Quantum Max Cut on a graph with 9 vertices and 17 edges

On 9 qubits, hᵢⱼ = (1 − SWAPᵢⱼ)/2 projects on a singlet. Bound the top eigenvalue λ of Σ hᵢⱼ over the 17 edges 1–2, 1–3, 1–7, 2–3, 2–4, 2–9, 3–4, 3–6, 4–5, 4–9, 5–6, 5–8, 6–7, 6–8, 7–8, 7–9, 8–9.

Bounds are rounded outwards (lower ones down, upper ones up). Percentages come from the printed bounds, and the share of λ that the matching achieves is rounded down.

Any state's score bounds λ from below. A maximum cut, {1,4,6,8,9} | {2,3,5,7}, misses 2–3, 4–9, 6–8, 8–9, and scores 13/2 as a product state. Singlets on the matching 1–2, 3–6, 4–9, 5–8 leave 1/4 on the other edges, and score 4 + 13/4 = 7.25.

From above, a star of d edges has Σh ≤ (d+1)/2, so the positive parts of 2⟨h⟩ − 1 form a fractional matching. Its dual, yᵢ + yⱼ ≥ 1 with y = 1/2 on every vertex, gives λ ≤ (17 + 4.5)/2 = 10.75.

Squares of Hermitian operators are nonnegative, and expand by h² = h and {hᵢⱼ, hᵢₖ} = (hᵢⱼ + hᵢₖ − hⱼₖ)/2. Images are under (1 5)(2 8)(3 6)(4 7).
  (7 − 4(h₁₂ + h₁₇) − 2h₁₃)² = 49 − 28(h₁₂ + h₁₇) − 16h₁₃ − 4(h₂₃ + h₃₇) − 8h₂₇, weight 14, 2 images
  (5 − 2(h₁₂ + h₂₃ + h₂₄) − 3h₂₉)² = 25 − 9(h₁₂ + h₂₃ + h₂₄) − 12h₂₉ − 2(h₁₃ + h₁₄ + h₃₄) − 3(h₁₉ + h₃₉ + h₄₉), weight 2, 2 images
  (8 − 2h₁₃ − 3h₂₃ − 4(h₃₄ + h₃₆))² = 64 − 17h₁₃ − 24h₂₃ − 30(h₃₄ + h₃₆) − 3h₁₂ − 4(h₁₄ + h₁₆) − 6(h₂₄ + h₂₆) − 8h₄₆, weight 13, 2 images
  (7 − 4(h₁₇ + h₆₇) − 2(h₇₈ + h₇₉))² = 49 − 24(h₁₇ + h₆₇) − 14(h₇₈ + h₇₉) − 8h₁₆ − 4(h₁₈ + h₁₉ + h₆₈ + h₆₉) − 2h₈₉, weight 16, 2 images
  (5 − 3(h₂₉ + h₈₉) − (h₄₉ + h₇₉))² = 25 − 13.5(h₂₉ + h₈₉) − 5.5(h₄₉ + h₇₉) − 1.5(h₂₄ + h₂₇ + h₄₈ + h₇₈) − 4.5h₂₈ − 0.5h₄₇, weight 22
  (3 − 2(h₁₂ + h₁₃ + h₂₃))² = 9 − 6(h₁₂ + h₁₃ + h₂₃), weight 55, 2 images
  (3 − 2(h₂₄ + h₂₉ + h₄₉))² = 9 − 6(h₂₄ + h₂₉ + h₄₉), weight 71, 2 images
The weighted sum is ≥ 0, with constant 2×14×49 + 2×2×25 + 2×13×64 + 2×16×49 + 22×25 + 2×55×9 + 2×71×9 = 7522. Dropping non-edges, each coefficient of −h should reach 779:
  1–2, 5–8: 14×28 + 2×9 + 13×3 + 55×6 = 779
  1–3, 5–6: 14×16 + 2×2 + 13×17 + 55×6 = 779
  1–7, 4–5: 14×28 + 16×24 = 776, short by 3 each
  2–3, 6–8: 14×4 + 2×9 + 13×24 + 16×4 + 55×6 = 780
  2–4, 7–8: 2×9 + 13×6 + 16×14 + 22×1.5 + 71×6 = 779
  2–9, 8–9: 2×12 + 16×2 + 22×13.5 + 71×6 = 779
  3–4, 6–7: 2×2 + 13×30 + 16×24 = 778, short by 1 each
  3–6: 2×13×30 = 780
  4–9, 7–9: 2×3 + 16×14 + 22×5.5 + 71×6 = 777, short by 2 each
Since h ≤ 1, λ ≤ (7522 + 12)/779 < 9.6714.

Diagonalization certifies 8.71339 ≤ λ ≤ 8.71340. Measured from the lower end, the stars are 23% off and these squares 11%. At level k of a hierarchy, a semidefinite program finds the best sum of squares of degree-k polynomials in Paulis or swaps:
  Pauli level 1 (20 moments): λ ≤ 11.9750, 37% off
  swap level 1 (218 moments): λ ≤ 9.0509, 3.9% off
  Pauli level 2 (218 moments, 0.2 s): λ ≤ 8.9234, 2.4% off
  swap level 1 plus products of two edges (857 moments, 2 s): λ ≤ 8.71340, <0.001% off

Uncertified ⟨h⟩ at swap level 1 (in brackets, the top eigenstate), for one edge of each symmetry class: 0.61 (0.48) on 1–2, 0.53 (0.59) on 1–3, 0.71 (0.76) on 1–7, 0.27 (0.23) on 2–3, 0.36 (0.25) on 2–4, 0.64 (0.66) on 2–9, 0.62 (0.59) on 3–4, 0.70 (0.72) on 3–6, 0.43 (0.43) on 4–9. The relaxation puts 12.294 on the 36 pairs within {1…9}, where a total spin ≥ 1/2 allows (9 − 1)(9 + 3)/8 = 12. That constraint alone gives 8.8978, closing 45% of the gap.

Total spin 9/2 scores 0. For each lower total spin S, the top eigenvalue, and its bound from swap level 1 with ⟨hS²⟩ = S(S+1)⟨h⟩ imposed:
  S = 7/2, irrep [8,1], dimension 9 − 1 = 8: x/2 ≈ 3.118, where x² − 8x + 11 = 0; bound 3.218
  S = 5/2, irrep [7,2], dimension 36 − 9 = 27: 5.694; bound 5.923
  S = 3/2, irrep [6,3], dimension 84 − 36 = 48: 7.527; bound 7.810
  S = 1/2, irrep [5,4], dimension 126 − 84 = 42: 8.713; bound 8.896
Only S = 1/2 has a bound reaching λ.

By the printed squares alone, the matching achieves 7.25/9.6714 ≥ 74.9% of λ.